Squares of spin sums for a Heisenberg magnet on a graph of seven sites and 13 bonds

Site i has spin sᵢ and spin vector Sᵢ (ħ = 1). Enclose the lowest eigenvalue E₀ of
  (a) H = S₁·S₂ + S₁·S₃ + 2S₂·S₃ + 2S₂·S₄ + S₂·S₅ + 2S₃·S₄ + 2S₃·S₅ + 2S₃·S₆ + S₄·S₅ + S₄·S₆ + 2S₄·S₇ + 2S₅·S₆ + 2S₅·S₇, with all spins 5/2
  (b) H = 2S₁·S₂ + 2S₁·S₃ + 2S₂·S₃ + 2S₂·S₄ + 2S₂·S₅ − S₃·S₄ − S₃·S₅ − S₃·S₆ − S₄·S₅ + 2S₄·S₆ − S₄·S₇ + 2S₅·S₆ − S₅·S₇, with all spins 1

Bounds are rounded outwards (lower ones down, upper ones up). Percentages come from the rounded numbers as printed, and those for product states are rounded up.

(a) Each Sᵢ² is a number, so any diagonal may be added to the matrix of couplings. The diagonal (2, 3, 3, 4, 4, 3, 5) makes it positive semidefinite:
  2H + 2S₁² + 3S₂² + 3S₃² + 4S₄² + 4S₅² + 3S₆² + 5S₇² = (1/2)(2S₁ + S₂ + S₃)² + (1/5)(2S₄ + 2S₅ + 5S₇)² + (1/3)(2S₃ + S₄ + 2S₅ + 3S₆)² + (1/10)(5S₂ + 3S₃ + 4S₄ + 2S₅)² + (1/60)(4S₃ + 2S₄ + S₅)² + (1/120)(12S₄ − 13S₅)² + (1/24)S₅².
So E₀ ≥ −[2·(35/4) + 3·(35/4) + 3·(35/4) + 4·(35/4) + 4·(35/4) + 3·(35/4) + 5·(35/4)]/2 = −105. Not every square can vanish:
  (2S₁ + S₂ + S₃)² ≥ 5. With A = S₁ and B = S₂ + S₃ it equals 2(A + B)² + 2A² − B², which is least when A + B, A and B have the spins 3/2, 5/2 and 4.
  (2S₄ + 2S₅ + 5S₇)² ≥ 155/4. With A = S₄ + S₅ and B = S₇ it equals 10(A + B)² − 6A² + 15B², which is least when the spins are 5/2, 5 and 5/2.
  (12S₄ − 13S₅)² ≥ 3155/4. With A = S₄ and B = S₅ it equals −156(A + B)² + 300A² + 325B², which is least when the spins are 5, 5/2 and 5/2.
  S₅² ≥ 35/4, as its spin is at least 5/2.
This adds [(1/2)·5 + (1/5)·(155/4) + (1/120)·(3155/4) + (1/24)·(35/4)]/2, and E₀ ≥ −3085/32 ≥ −96.4063.

For an upper bound, take coherent spins in a plane, with sites 1 to 7 at 0°, 240°, 150°, 30°, 30°, 240°, 210°. Each bond gives its coupling times sᵢsⱼ times a cosine. Leaving out any zeros, ⟨H⟩ = (25/4)·(−1/2) + (25/4)·(−√3/2) + (25/2)·(−√3/2) + (25/4)·(−√3/2) + (25/2)·(−1/2) + (25/2)·(−1/2) + 25/4 + (25/4)·(−√3/2) + (25/2)·(−1) + (25/2)·(−√3/2) + (25/2)·(−1) = −275/8 − 175√3/8 ≤ −72.2636. For classical vectors of lengths sᵢ the same identity gives H ≥ −75, so no product state is more than 3.8% deeper.

To do better, take the state with
  S₂ + S₃ + S₆ + S₇ (spin 10) and S₁ + S₄ + S₅ (spin 15/2) coupled to spin 5/2 up, with scalar product −165/2 and ⟨S₁ᶻ⟩ = ⟨S₄ᶻ⟩ = ⟨S₅ᶻ⟩ = −25/14, ⟨S₂ᶻ⟩ = ⟨S₃ᶻ⟩ = ⟨S₆ᶻ⟩ = ⟨S₇ᶻ⟩ = 55/28
In a group of sites at its largest spin p, Sᵢ acts as sᵢ/p times the group's spin, and an inner bond gives sᵢsⱼ. The moments follow from a rule: if spins p and q are coupled to total spin S with Sᶻ = S, the first has the mean z component [S(S+1) + p(p+1) − q(q+1)]/(2S + 2). This gives ⟨H⟩ = −55/8 − 55/8 + 2·(25/4) + 2·(−55/8) − 55/8 + 2·(−55/8) + 2·(−55/8) + 2·(25/4) + 25/4 − 55/8 + 2·(−55/8) + 2·(−55/8) + 2·(−55/8) = −315/4 = −78.75.

Hence −96.4063 ≤ E₀ ≤ −78.75, a gap of 22% of the trial energy's depth below the spectrum's mean (at 0).

(b) The diagonal (2, 6, 3, 7, 7, 3, 2) makes the couplings positive semidefinite:
  2H + 2S₁² + 6S₂² + 3S₃² + 7S₄² + 7S₅² + 3S₆² + 2S₇² = 2(S₁ + S₂ + S₃)² + (2S₂ + S₄ + S₅)² + (1/2)(−S₄ − S₅ + 2S₇)² + (S₃ − S₄ − S₅ − S₆)² + (1/2)(S₄ + S₅ + 2S₆)² + 4(S₄ − S₅)².
So E₀ ≥ −[2·2 + 6·2 + 3·2 + 7·2 + 7·2 + 3·2 + 2·2]/2 = −30. Also
  (2S₂ + S₄ + S₅)² ≥ 2. With A = S₂ and B = S₄ + S₅ it equals 2(A + B)² + 2A² − B², which is least when the spins are 0, 1 and 1.
  (−S₄ − S₅ + 2S₇)² ≥ 6. With A = S₄ + S₅ and B = S₇ it equals −2(A + B)² + 3A² + 6B², which is least when the spins are 2, 1 and 1.
  (S₃ − S₄ − S₅ − S₆)² ≥ 2. With A = S₃ and B = S₄ + S₅ + S₆ it equals −(A + B)² + 2A² + 2B², which is least when the spins are 1, 1 and 0.
  (S₄ + S₅ + 2S₆)² ≥ 2. With A = S₄ + S₅ and B = S₆ it equals 2(A + B)² − A² + 2B², which is least when the spins are 0, 1 and 1.
  (S₄ − S₅)² ≥ 2. With A = S₄ and B = S₅ it equals −(A + B)² + 2A² + 2B², which is least when the spins are 2, 1 and 1.
This adds [2 + (1/2)·6 + 2 + (1/2)·2 + 4·2]/2, and E₀ ≥ −22.

For an upper bound, take coherent spins in a plane, with sites 1 to 7 at 0°, 240°, 90°, 60°, 60°, 240°, 60°. Then ⟨H⟩ = 2·(−1/2) + 2·(−√3/2) + 2·(−1) + 2·(−1) − √3/2 − √3/2 + √3/2 − 1 + 2·(−1) − 1 + 2·(−1) − 1 = −12 − 3√3/2 ≤ −14.5980. For classical vectors the same identity gives H ≥ −15, so no product state is more than 2.8% deeper.

To do better, take the state with
  S₂ + S₆ (spin 2) and S₄ + S₅ + S₇ (spin 3) coupled to spin 1 up, with scalar product −8 and ⟨S₂ᶻ⟩ = ⟨S₆ᶻ⟩ = −1/2, ⟨S₄ᶻ⟩ = ⟨S₅ᶻ⟩ = ⟨S₇ᶻ⟩ = 2/3
  the singlet S₁·S₃ = −2
A bond between separate factors of the state gives ⟨Sᵢᶻ⟩⟨Sⱼᶻ⟩. This gives ⟨H⟩ = 2·(−2) + 2·(−4/3) + 2·(−4/3) − 1 + 2·(−4/3) − 1 + 2·(−4/3) − 1 = −53/3 ≤ −17.6666.

Hence −22 ≤ E₀ ≤ −17.6666, a gap of 25% of the trial energy's depth below the spectrum's mean (at 0). Numerically (uncertified) E₀ ≈ −18.9276, so the lower bound has 71% of the slack.